The order of the levels of a Woods–Saxon model of the protons in ⁷⁴Ge

In the continuum in three dimensions, H = −21∇² + V(r), in MeV and fm, with V(r) = −55/(1 + e^(1.5(r − 5.3))). The spin–orbit term −0.7(ℓ·s)V′/r is added, and so is the field of a uniformly charged ball of radius 5.3, which is 45/r outside it. The parameters are round model values. A level's label starts with its number of radial nodes plus one. In what order do the bound levels come, as 32 spin-½ particles fill them, and how short a proof does each step have?

Bounds are rounded outwards (lower ones down, upper ones up), and each staircase's heights away from the curve that it bounds, sometimes with an extra margin. Gaps between levels come from the printed numbers.

At a fixed energy ε, the reduced radial function obeys w″ = Qw, with Q = ℓ(ℓ + 1)/r² + (U − ε)/21 and U the whole potential. By Sturm's theorem its zeros count the sector's levels below ε, and raising Q can only remove zeros. So a staircase above Q can prove that one level is below ε, and a staircase below Q that the next is above. The table lists consecutive levels from a validated integration, leaving out the deepest, with the running number of states. It then gives the gap to the next level, between the middles of their intervals and relative to the lower one's binding energy, a separating ε, and the fewest steps found for the two staircases, with at most 60 each and round radii.

level | E between | states | gap | ε | steps
1p3/2 | −28.09 and −28.08 | 6 | 5.5% | −27.3 | 33 + 29
1p1/2 | −26.54 and −26.53 | 8 | 23% | −23 | 9 + 8
1d5/2 | −20.44 and −20.43 | 14 | 17% | −19 | 21 + 11
1d3/2 | −16.991 and −16.990 | 18 | 3.1% | – | none found
2s1/2 | −16.468 and −16.467 | 20 | 26% | −15 | 11 + 8
1f7/2 | −12.12 and −12.11 | 28 | 40% | −10 | 16 + 17
2p3/2 | −7.244 and −7.243 | 32 | 13% | – | none found
1f5/2 | −6.288 and −6.287 | 38 | 18% | – | none found
2p1/2 | −5.157 and −5.156 | 40 | 36% | −3.9 | 43 + 49
1g9/2 | −3.300 and −3.299 | 50 | – | – | –
In this model the 32 particles close the 2p3/2 shell, at least 0.955 below 1f5/2.

Three of these pairs of staircases are written out below. On a step of height ±k², let a be k times its length. Then y = w′/w becomes k(y + k tanh a)/(k + y tanh a) for +k², and k(y − k tan a)/(k + y tan a) for −k². w starts at zero, and the last step adds a zero if it's entered with y < −k. A wall is an infinitely high step, which starts w at zero or ends the count. Each row gives the radius where a step ends, its height (proved in interval arithmetic), a, the new y and the zeros so far. The proof itself uses unrounded a and y.

For 1p1/2 < −23, ℓ = 1 and ℓ·s = −1, and a staircase above Q must give at least one zero:
r | height | a | y | zeros
0.7 | wall | – | ∞ | 0
1.3 | 3.168 | 1.068 | 2.257 | 0
1.85 | 0.266 | 0.2837 | 1.086 | 0
2.45 | −0.334 | 0.3468 | 0.5225 | 0
3.8 | −0.57 | 1.019 | −0.3316 | 0
4.3 | −0.369 | 0.3037 | −0.6298 | 0
4.8 | −0.031 | 0.08803 | −0.9430 | 0
5.5 | 0.559 | 0.5234 | −1.481 | 0
∞ | 1.358 | – | k ≈ 1.165 | 1

For 1d5/2 > −23, ℓ = 2 and ℓ·s = 1, and a staircase below Q must give no zeros:
r | height | a | y | zeros
1.7 | 1.142 | 1.817 | 1.127 | 0
2.35 | 0.146 | 0.2484 | 0.7101 | 0
2.9 | −0.22 | 0.2580 | 0.4190 | 0
4.6 | −0.419 | 1.100 | −0.3758 | 0
5 | −0.222 | 0.1885 | −0.5492 | 0
5.5 | 0.031 | 0.08803 | −0.7350 | 0
6.2 | 0.446 | 0.4675 | −0.8534 | 0
∞ | 0.985 | – | k ≈ 0.9925 | 0

For 1d5/2 < −19, ℓ = 2 and ℓ·s = 1, and a staircase above Q must give at least one zero:
r | height | a | y | zeros
0.83 | wall | – | ∞ | 0
1.3 | 7.596 | 1.295 | 3.203 | 0
1.65 | 2.432 | 0.5458 | 1.968 | 0
1.95 | 1.081 | 0.3119 | 1.452 | 0
2.2 | 0.451 | 0.1679 | 1.150 | 0
2.45 | 0.111 | 0.08329 | 0.9152 | 0
2.7 | −0.13 | 0.09014 | 0.7179 | 0
2.95 | −0.305 | 0.1381 | 0.5431 | 0
3.2 | −0.431 | 0.1641 | 0.3820 | 0
3.5 | −0.521 | 0.2165 | 0.1999 | 0
4.1 | −0.581 | 0.4573 | −0.1552 | 0
4.3 | −0.533 | 0.1460 | −0.2710 | 0
4.5 | −0.459 | 0.1355 | −0.3843 | 0
4.7 | −0.358 | 0.1197 | −0.4944 | 0
4.9 | −0.231 | 0.09612 | −0.6003 | 0
5.1 | −0.081 | 0.05692 | −0.7008 | 0
5.3 | 0.084 | 0.05797 | −0.7954 | 0
5.5 | 0.256 | 0.1012 | −0.8846 | 0
5.8 | 0.51 | 0.2142 | −0.9936 | 0
6.2 | 0.795 | 0.3567 | −1.113 | 0
∞ | 1.218 | – | k ≈ 1.104 | 1

For 1d3/2 > −19, ℓ = 2 and ℓ·s = −3/2, and a staircase below Q must give no zeros:
r | height | a | y | zeros
1.35 | 2.186 | 1.996 | 1.534 | 0
1.8 | 0.746 | 0.3887 | 1.118 | 0
2.2 | 0.139 | 0.1491 | 0.8127 | 0
2.55 | −0.165 | 0.1422 | 0.5866 | 0
2.9 | −0.349 | 0.2068 | 0.3829 | 0
4.2 | −0.473 | 0.8941 | −0.2795 | 0
4.5 | −0.34 | 0.1749 | −0.4180 | 0
4.8 | −0.188 | 0.1301 | −0.5432 | 0
5.2 | 0.014 | 0.04733 | −0.6868 | 0
5.8 | 0.328 | 0.3436 | −0.8242 | 0
∞ | 0.767 | – | k ≈ 0.8758 | 0

For 2s1/2 < −15, ℓ = 0 and ℓ·s = 0, and a staircase above Q must give at least two zeros:
r | height | a | y | zeros
2.85 | −1.29 | 3.237 | 11.87 | 1
3.9 | −1.12 | 1.111 | 0.4113 | 1
4.2 | −1 | 0.3000 | 0.09045 | 1
4.5 | −0.83 | 0.2733 | −0.1605 | 1
4.7 | −0.7 | 0.1673 | −0.3119 | 1
4.9 | −0.54 | 0.1470 | −0.4489 | 1
5.2 | −0.28 | 0.1587 | −0.6175 | 1
5.5 | −0.01 | 0.03000 | −0.7616 | 1
5.9 | 0.33 | 0.2298 | −0.9019 | 1
6.5 | 0.68 | 0.4948 | −1.050 | 1
∞ | 0.95 | – | k ≈ 0.9747 | 2

For 1f7/2 > −15, ℓ = 3 and ℓ·s = 3/2, and a staircase below Q must give no zeros:
r | height | a | y | zeros
2.2 | 1.153 | 2.362 | 1.093 | 0
2.8 | 0.202 | 0.2697 | 0.7385 | 0
3.3 | −0.208 | 0.2280 | 0.4598 | 0
4.8 | −0.458 | 1.015 | −0.3009 | 0
5.2 | −0.291 | 0.2158 | −0.4775 | 0
5.6 | −0.035 | 0.07483 | −0.6078 | 0
6.2 | 0.284 | 0.3197 | −0.6844 | 0
∞ | 0.714 | – | k ≈ 0.8450 | 0